The magnetization curve of the spin-½ Heisenberg ladder with staggered dimerization

Each cell n ∈ ℤ has spins aₙ and bₙ of length ½ (ħ = 1), and

H = H₀ − h Sᶻ_total, with H₀ = Σₙ [bₙ·aₙ₊₁ + 0.5 aₙ·bₙ₊₁ + 0.25 aₙ·bₙ].

Bound M, the ground state's Sᶻ per cell, for h ≥ 0.

Bounds on energies, M and h are rounded outwards (lower ones down, upper ones up). Widths come from the printed bounds.

Let e(h) be the ground-state energy per cell. At h = 0.4, the translates of

K = 0.5 b₁·a₂ + 0.5 b₃·a₄ + 0.5 a₂·b₃ + 0.125 a₂·b₂ + 0.125 a₃·b₃ − 0.2 aᶻ₂ − 0.2 aᶻ₄ − 0.2 bᶻ₁ − 0.2 bᶻ₃

add up to H. The lowest sectors of K begin at −0.816 for total Sᶻ = −1 (15 states), −0.833 for 0 (20), −0.829 for 1 (15) and −0.675 for 2 (6). So e(0.4) ≥ −0.833.

Below, L ≤ e comes in the same way from clusters of up to nine spins, with the best added operator that cancels between translates. These are separate certificates, which are not printed, and L(0.4) = −0.7957 improves on the bound from K. A matrix-product state with ⟨H₀⟩ ≤ ε and magnetization m (both rounded safely) gives e ≤ U = ε − hm, rounded up. Reversing all spins shows that M ≥ 0 for h > 0. A ground state at h is a trial state at h′, so (h′ − h)M ≤ U(h) − L(h′), and the best h′ on each side gives the last column. A cluster certificate proves M = 1 for h > 1.751.

h | ε | m | U | L | proved M
0 | −0.7867 | 0 | −0.7867 | −0.7955 | within ±0.023
0.2 | −0.7867 | 0 | −0.7867 | −0.7955 | 0 to 0.045
0.4 | −0.7867 | 0 | −0.7867 | −0.7957 | 0 to 0.11
0.6 | −0.7383 | 0.0919 | −0.7934 | −0.807 | 0 to 0.24
0.8 | −0.6604 | 0.2028 | −0.8226 | −0.84 | 0.07 to 0.35
1 | −0.5572 | 0.3175 | −0.8747 | −0.892 | 0.17 to 0.46
1.2 | −0.4232 | 0.4391 | −0.9501 | −0.966 | 0.29 to 0.58
1.4 | −0.237 | 0.582 | −1.0518 | −1.066 | 0.42 to 0.73
1.6 | 0.0309 | 0.7601 | −1.1852 | −1.196 | 0.59 to 0.89
1.8 | 0.4375 | 1 | −1.3625 | −1.3625 | 1

The trial energy −0.7867 exceeds L(0.6) by at most 0.0203, so M ≤ 0.0203/(0.6 − h) below 0.6. For 0 < h ≤ 0.3, this keeps M within 0 to 0.068. The trial state at h = 0 has, averaged over n, ⟨bₙ·aₙ₊₁⟩ = −0.703, ⟨aₙ·bₙ₊₁⟩ = −0.127 and ⟨aₙ·bₙ⟩ = −0.081.

At h = 0.2, the rows 0 and 0.4 give (−0.7955 + 0.7867)/0.2 ≤ M ≤ (−0.7867 + 0.7957)/0.2. That interval depends on the cluster (a run of sites in the order a₁, b₁, a₂, …) as follows. The row b₁…a₄ beats the −0.833 of K on the same cluster, because K has only simple weights and no other added operator.

best of up to three clusters of each length, by the sum of both L | L(0) | L(0.4) | M(0.2) | width, as a part of saturation | time
a₁…b₂ | −1.134 | −1.134 | 0 to 1 | 100% | 0.07 s
a₁…a₃ | −0.828 | −0.851 | 0 to 0.33 | 33% | 0.1 s
b₁…a₄ | −0.827 | −0.827 | 0 to 0.21 | 21% | 0.1 s
a₁…a₄ | −0.82001 | −0.82001 | 0 to 0.17 | 17% | 0.3 s
a₁…b₄ | −0.82001 | −0.82001 | 0 to 0.17 | 17% | 0.6 s
first table (up to 9 spins) | −0.7955 | −0.7957 | 0 to 0.045 | 4.5% | 6 s

The rounded table can't prove an exactly flat plateau, but it limits how wide one can be. A state of magnetization M has ⟨H₀⟩ ≥ L + hM for every row of the first table. To be a ground state it must lie at or below every trial energy, which is possible only between the fields listed here for chosen values of M.

M | ⟨H₀⟩ ≥ | lowest h | highest h
0 | −0.7955 | 0 | (−0.7383 + 0.7955)/0.0919 ≤ 0.63
1/2 | −0.366 | (−0.366 + 0.5572)/(0.5 − 0.3175) ≥ 1.04 | (0.0309 + 0.366)/(0.7601 − 0.5) ≤ 1.53